The saturation field of the spin-3/2 Ising–Heisenberg J₁–J₂ chain with biquadratic exchange

Each site n ∈ ℤ has a spin Sₙ of length 3/2 (ħ = 1), and

H = H₀ − h Sᶻ_total, with H₀ = Σₙ [−SᶻₙSᶻₙ₊₁ + 0.5 Sₙ·Sₙ₊₂ + 0.1 (Sₙ·Sₙ₊₁)²].

Bracket h_sat, the least h at which the polarized state is a ground state.

Bounds and percentage ranges are rounded outwards (lower ends down, upper ends up), but values after ≈ are rounded to the nearest. Excesses come from the printed numbers.

The polarized state has ⟨H₀⟩ = −9/4 + 0.5 × 9/4 + 0.1 × 81/16 = −0.61875 per site. A magnon (one spin lowered by a step) of momentum k costs h + T(k), with T(k) = 1.05 + 0.45 cos k + 1.5 cos 2k.

With u = cos k, h + T = h + 3u² + 0.45u − 0.45. This is h + 3 at k = 0 and h + 2.1 at k = π. Over all k, the largest root in h occurs at cos k = −3/40. Below it a magnon lowers the energy, so h_sat ≥ h₁ = 747/1600 ≈ 0.46688.

N magnons that change H₀ by E prove h_sat ≥ −E/N. A site named twice is lowered twice. On Bloch sums of the magnon pairs S₁S₂, S₁S₄, S₁S₆ and S₁S₈ with momentum π, H₀ changes by [[0.15, 1.5, 0, 0], [1.5, 2.1, 1.5, 0], [0, 1.5, 2.1, 1.5], [0, 0, 1.5, 2.1]], with lowest level at most −0.9407, so h_sat ≥ 0.4703, above h₁. Each row below limits the span from the first magnon to the last, in sites, which cramps the larger N.

N | greatest span | states | momentum | mean span | h_sat ≥ | above h₁?
2 | 48 | 49 | π | 3.9 | 0.5019 | yes
3 | 24 | 325 | 0.47π | 11.4 | 0.4788 | yes
4 | 12 | 454 | 0 | 6.4 | 0.4239 | no
5 | 8 | 478 | 0.51π | 4.0 | 0.3256 | no
6 | 6 | 392 | π | 2.5 | 0.4183 | no

The two magnons favour S₁S₂ (41%), S₁S₄ (24%) and S₁S₆ (14%), with the rest spread over other configurations.

From above, H is the sum of the translates of

K = −(1/2) (Sᶻ₁Sᶻ₂ + Sᶻ₂Sᶻ₃) + (1/2) S₁·S₃ + (1/20) [(S₁·S₂)² + (S₂·S₃)²] − h[(1/3) (Sᶻ₁ + Sᶻ₂ + Sᶻ₃)],

whose polarized state lies below all its states with 1, 2, 3 and 4 magnons beyond h ≈ 2.5875, 1.725, 0.855 and 0.626 respectively (no larger number needs more than the highest of these), so h_sat ≤ 2.588. Longer runs of sites, and added terms that cancel between translates, give these upper bounds:

cluster | equal shares | best terms added | excess over 0.5019 | time
S₁S₂S₃ | 2.588 | 0.67501 | 34% | 0.1 s
S₁…S₄ | 0.860 | 0.67501 | 34% | 0.2 s

So 0.5019 ≤ h_sat ≤ 0.67501, which exceeds h₁ by 7.5 to 44.6%. The lower bound comes from the row with N = 2 and greatest span 48, and the upper from the row S₁S₂S₃, by separate certificates that are not printed.

With coupling g on (Sₙ·Sₙ₊₁)², and 2, 3 and 4 magnons kept within spans of only 32, 16 and 10 sites, which can understate or hide their binding:

g | h₁ | reached at | from 2 to 4 magnons | best upper bound on S₁…S₄
0.05 | 1467/6400 ≈ 0.2292 | k ≈ 0.512π | 0.3431 (N = 2) | 0.5876
0.15 | 4563/6400 ≈ 0.7130 | k ≈ 0.536π | no clear gain | 0.7626
0.2 | 0.9675 | cos k = −3/20 | not needed | 0.9676
0.3 | 2403/1600 ≈ 1.5019 | cos k = −9/40 | not needed | 1.5019
0.4 | 2.07 | cos k = −3/10 | not needed | 2.0701